Effective mass along ∇y from the ground state's density, in a monoclinic lattice with space group P2/c

In the infinite continuum, H = −∇² + (∇²√ρ)/√ρ has ground state √ρ, where

ρ = 1 + 0.15 C₁ + 0.5 C₂ − 0.4 C₃
C₁ = cos y
C₂ = cos x
C₃ = sin y sin z

The coordinates are the phases of the reciprocal basis vectors, in which ∇² = ∂x² + 0.5∂x∂z + 0.75∂y² + 2∂z². For small k along ∇y the lowest band is φ|k|². Bound φ = m/m*, which is also a mean-field condensate's superfluid fraction at this density.

Bounds are rounded outwards (lower ones down, upper ones up). Percentages come from the printed numbers.

For periodic u, the state √ρ exp(iκ(y + u)) has energy κ²J, where J = ⟨ρ|∇(y + u)|²⟩ is a mean over the cell. The best u is exact to order κ², so φ = min J/0.75. Subdividing the cell proves 0.07 ≤ ρ ≤ 1.93, so φ ≥ 0.07. By Cauchy–Schwarz, any conserved current also gives a lower bound. A uniform one gives φ ≥ 1/⟨1/ρ⟩ ≥ 0.74, and straight streamlines (Leggett) the mean of each line's harmonic mean, φ ≥ 0.93. At fixed y, ρ averages to 1 + 0.15 cos y, so the best u(y) gives the harmonic mean of that, φ ≤ 0.989.

Any u has a residual r = ∇·ρ∇(y + u), and correcting it would lower J by exactly ⟨r (−∇·ρ∇)⁻¹ r⟩. Replacing ρ there by its extremes puts the minimum between J − R/0.07 and J − R/1.93, where R = ⟨r (−∇²)⁻¹ r⟩. These nine waves are needed, with −∇²f = tf:

wave | t | mean square
f₁ = sin y | 0.75 | 1/2
f₂ = cos y sin z | 2.75 | 1/4
f₃ = cos x sin y | 1.75 | 1/4
f₄ = sin z | 2 | 1/2
f₅ = sin 2y | 3 | 1/2
f₆ = sin(x − z) cos y | 3.25 | 1/4
f₇ = sin(x + z) cos y | 4.25 | 1/4
f₈ = cos 2y sin z | 5 | 1/4
f₉ = sin 2y cos 2z | 11 | 1/4

∇y·∇C₁ = −0.75 f₁, ∇y·∇C₂ = 0 and ∇y·∇C₃ = 0.75 f₂. So u = 0 has r = −0.1125 f₁ − 0.3 f₂ and R = 0.1125²×(1/2)/0.75 + 0.3²×(1/4)/2.75 ≈ 0.01662, giving 0.683 ≤ φ ≤ 0.989, which gains nothing from below. Next vary u in f₁ and f₂.

−∇·(C₁∇f₁) = (3/4) f₅
−∇·(C₂∇f₁) = (3/4) f₃
−∇·(C₃∇f₁) = −(3/4) f₈
−∇·(C₁∇f₂) = f₄ + (7/4) f₈
−∇·(C₂∇f₂) = −(5/4) f₆ + (3/2) f₇
−∇·(C₃∇f₂) = (3/8) f₅ − (11/8) f₉

With coefficients c₁ and c₂, J = 0.75 + 0.1125 c₁ + 0.15 c₂ + 0.375 c₁² + 0.6875 c₂². Near its minimum, u = −0.15 f₁ − 0.11 f₂ has J ≈ 0.7334 and
r = 0.0025 f₂ + 0.05625 f₃ + 0.0165 f₄ + 0.000375 f₅ − 0.06875 f₆ + 0.0825 f₇ + 0.073875 f₈ + 0.0605 f₉.
Then R ≈ 0.00164 (its largest parts being 28% from f₃, 24% from f₇ and 22% from f₆), so 0.946 ≤ φ ≤ 0.977. The best u has the symmetry of ∇y·∇ρ, and all such waves up to a cutoff give:

symmetrized waves in u | J/0.75 ≤ | φ ≥ | φ ≤ | width/(1 − φ) | time
5 with t ≤ 2.75 | 0.978 | 0.954 | 0.977 | 92% | 1 ms
11 with t ≤ 4.75 | 0.9760 | 0.9662 | 0.9756 | 37% | 0.9 ms
25 with t ≤ 8.75 | 0.9753 | 0.9724 | 0.9752 | 11% | 1 ms
57 with t ≤ 16 | 0.97493 | 0.97452 | 0.97491 | 1.6% | 1 ms
126 with t ≤ 27 | 0.974880 | 0.974815 | 0.974877 | 0.25% | 3 ms
278 with t ≤ 46.75 | 0.9748700 | 0.9748639 | 0.9748698 | 0.023% | 8 ms
536 with t ≤ 72 | 0.97486899 | 0.97486807 | 0.97486895 | 0.0035% | 18 ms

So 1.02577890 ≤ m*/m ≤ 1.02577983. Second order in ρ − 1 gives 1 − 0.01662/0.75, which is provably too high, by about 12% of 1 − φ. Along ∇x, φ lies in [0.8604, 0.8605], so that direction is heavier. Along ∇z, φ lies in [0.9611, 0.9612], so that direction is heavier.

Changing the modulation gives:

ρ | second order | certified φ
1 + 0.075 C₁ + 0.25 C₂ − 0.2 C₃ | 0.9945 | [0.9943, 0.9944]
1 + 0.5 C₂ − 0.4 C₃ | 0.9891 | [0.9875, 0.9876]
1 + 0.15 C₁ − 0.4 C₃ | 0.9778 | [0.9772, 0.9773]
1 + 0.15 C₁ + 0.5 C₂ | 0.9888 | [0.9879, 0.9880]